A lower bound from overlapping impurity models for a 13-site piece of the square lattice in the Hubbard model

The sites, with one orbital each, lie on a square grid:

 1   2
 3   4   5   6
     7       8   9  10
    11  12  13

The 14 nearest-neighbour bonds are 1–2, 3–4–5–6, 8–9–10, 11–12–13, 1–3, 2–4, 4–7, 6–8, 7–11 and 8–13. The Hamiltonian is H = −Σ tᵢⱼhᵢⱼ + U Σ nᵢ↑nᵢ↓, where hᵢⱼ = Σσ (c†ᵢσ cⱼσ + h.c.) hops along a bond. The hopping tᵢⱼ is 0.5 on 2–4 and 3–4, and 1 on the other bonds, with U = 1.

We bound E₀, the lowest energy of this finite lattice model with seven electrons, by writing H as small impurity models plus free electrons.

Bounds are rounded outwards (lower ones down, upper ones up). Gaps and their percentages come from the printed numbers.

The one-electron levels are ±2.154, ±1.805, ±1.505, ±1.234, ±0.903 and 0 (three times), so seven free electrons leave an open shell, with one in the orbital at −1.234. The best determinant found gives −11.188 and a Lanczos vector of spin 1/2 over 204,490 determinants gives E₀ ≤ −11.305. The difference, 0.117, serves as the correlation energy.

Let P be the spin-summed density matrix of free electrons at a temperature τ. For τ = 0.3, the best of seven tried for single sites, the chemical potential is −1.18 and the occupations, each rounded from its full value, are 1.93, 1.78, 1.50, 1.10, 0.58, 0.04 (×3) and under 0.01 (×5). In P, site i is tied to just one other orbital, its bath fᵢ ∝ Σ Pᵢⱼcⱼ over j ≠ i. Since n↑n↓ = 0.5(n − 1)² + 0.5(n − 1), we take from H, for each site, the two-orbital piece 0.5(nᵢ − 1)² − vΣσ(c†ᵢσfᵢσ + h.c.) + a(nᵢ − 1) + b(Σσ f†ᵢσfᵢσ − 1), with fᵢ normalized. What remains has no interaction, and the lowest energies of all the parts add up to a lower bound, although the fᵢ overlap. A piece's lowest energy is taken over all electron numbers. Below, fᵢ is row i of 100P, rounded and without its smallest entries, for the first of the equivalent sites; v, a and b are tuned; and the slack is the piece's mean in the symmetry-averaged trial state less its bound.

sites | fᵢ ∝ | v | a | b | energy ≥ | slack
1 | 47c₂ + 47c₃ + 21c₄ − 5c₁₁ − 4c₆ − 3c₁₂ + 2c₇ − 2c₈ | 0.25 | 0.6 | 0.16 | −0.3818 | 0.039
2, 3 | 47c₁ + 35c₃ + 25c₄ + 8c₅ + 8c₇ − 3c₁₂ − 2c₈ − 2c₁₃ | 0.25 | 0.83 | 0.12 | −0.5017 | 0.017
4 | 46c₅ + 45c₇ + 25c₂ + 25c₃ + 21c₁ + 21c₆ + 20c₁₁ − 8c₁₃ − 5c₉ − 3c₁₀ − 2c₈ | 0.43 | 0.81 | 0.29 | −0.7312 | 0.023
5 | 46c₄ + 44c₆ + 21c₇ + 18c₈ − 10c₁₂ + 8c₂ + 8c₃ − 3c₁₀ + 2c₉ − 2c₁₃ | 0.23 | 0.66 | 0.13 | −0.3787 | 0.036
6 | 46c₈ + 44c₅ + 21c₄ + 20c₉ + 17c₁₃ − 9c₁₁ + 5c₁₀ − 4c₁ − 3c₁₂ | 0.26 | 0.74 | 0.15 | −0.4589 | 0.030
7 | 47c₁₁ + 45c₄ + 24c₁₂ + 21c₅ − 9c₈ + 8c₂ + 8c₃ − 7c₉ + 2c₁ − 2c₁₀ + 2c₁₃ | 0.33 | 0.8 | 0.2 | −0.5838 | 0.019
8 | 49c₉ + 46c₆ + 45c₁₃ + 23c₁₀ + 18c₅ + 18c₁₂ − 9c₇ − 2c₁ − 2c₂ − 2c₃ − 2c₄ − 2c₁₁ | 0.67 | 1.02 | 0.5 | −1.1812 | 0.012
9 | 49c₈ + 39c₁₀ + 20c₆ + 20c₁₃ − 7c₇ − 6c₁₁ − 5c₄ + 2c₅ | 0.27 | 0.75 | 0.15 | −0.4781 | 0.019
10 | 39c₉ + 23c₈ + 5c₆ + 5c₁₃ − 4c₁₁ − 4c₁₂ − 3c₄ − 3c₅ − 2c₇ | 0.07 | 0.65 | 0.03 | −0.1822 | 0.008
11 | 49c₁₂ + 47c₇ + 24c₁₃ + 20c₄ − 9c₆ − 6c₉ − 5c₁ − 4c₁₀ − 2c₈ | 0.45 | 0.85 | 0.3 | −0.7780 | 0.020
12 | 49c₁₁ + 45c₁₃ + 24c₇ + 18c₈ − 10c₅ − 4c₁₀ − 3c₁ − 3c₂ − 3c₃ − 3c₆ | 0.41 | 0.8 | 0.28 | −0.7002 | 0.027
13 | 45c₈ + 45c₁₂ + 24c₁₁ + 20c₉ + 17c₆ − 8c₄ + 5c₁₀ − 2c₂ − 2c₃ − 2c₅ + 2c₇ | 0.3 | 0.8 | 0.17 | −0.5433 | 0.021

The 13 pieces add up to at least −7.4008. H's one-body matrix less theirs has eigenvalues e = −2.386, −2.043, −1.756, −1.631, −1.628, −1.502, −1.417, −1.135, −0.350, −0.015, 0.080, 0.367 and 0.675, and the remainder is Σ e(n − 1) over those orbitals, plus (U/2)(7 − 13) = −3. With 7 electrons Σ e(n − 1) is at least −1.261, so E₀ ≥ −3 − 1.261 − 7.4008 = −11.6618. The 13 pieces' slacks add up to 0.288, which is 81% of the 0.3568 between this and the upper bound.

With P unrounded, τ sets how far the baths reach. A piece can also be a bond with its baths (orthogonalized to it and each other), any one-body terms and tuned shares of U. Each bound is found and verified in about 0.4 s for sites and 1.4 s for bonds, and gaps are shares of the correlation energy.

τ | neighbours' share of Σ Pᵢⱼ², i ≠ j | E₀ ≥ from 13 sites | gap | E₀ ≥ from 14 bonds | gap
0.1 | 70% | −11.667 | 309% | −11.470 | 141%
0.2 | 75% | −11.645 | 291% | −11.478 | 148%
0.3 | 78% | −11.639 | 285% | −11.480 | 150%
0.5 | 85% | −11.653 | 297% | −11.487 | 156%
0.7 | 90% | −11.661 | 304% | −11.496 | 163%
1 | 95% | −11.665 | 308% | −11.511 | 176%
2 | 98% | −11.662 | 305% | −11.534 | 196%

Without baths, the bounds and gaps are −12.162 (732%) for sites, −12.038 (626%) for bonds, −11.697 (335%) for triples and −11.557 (215%) for connected sets of four. At best, −11.470 ≤ E₀ ≤ −11.305. At other U, the best of those temperatures give:

U | best determinant | E₀ ≤ | τ | E₀ ≥ from sites | gap | τ | E₀ ≥ from bonds | gap
0.5 | −11.6712 | −11.7015 | 0.1 | −11.8833 | 600% | 0.1 | −11.7743 | 240%
2 | −10.245 | −10.678 | 1 | −11.242 | 130% | 0.5 | −11.026 | 80%
4 | −8.761 | −9.882 | 1 | −10.778 | 80% | 1 | −10.488 | 54%
8 | −7.725 | −9.150 | 2 | −10.441 | 91% | 2 | −10.015 | 61%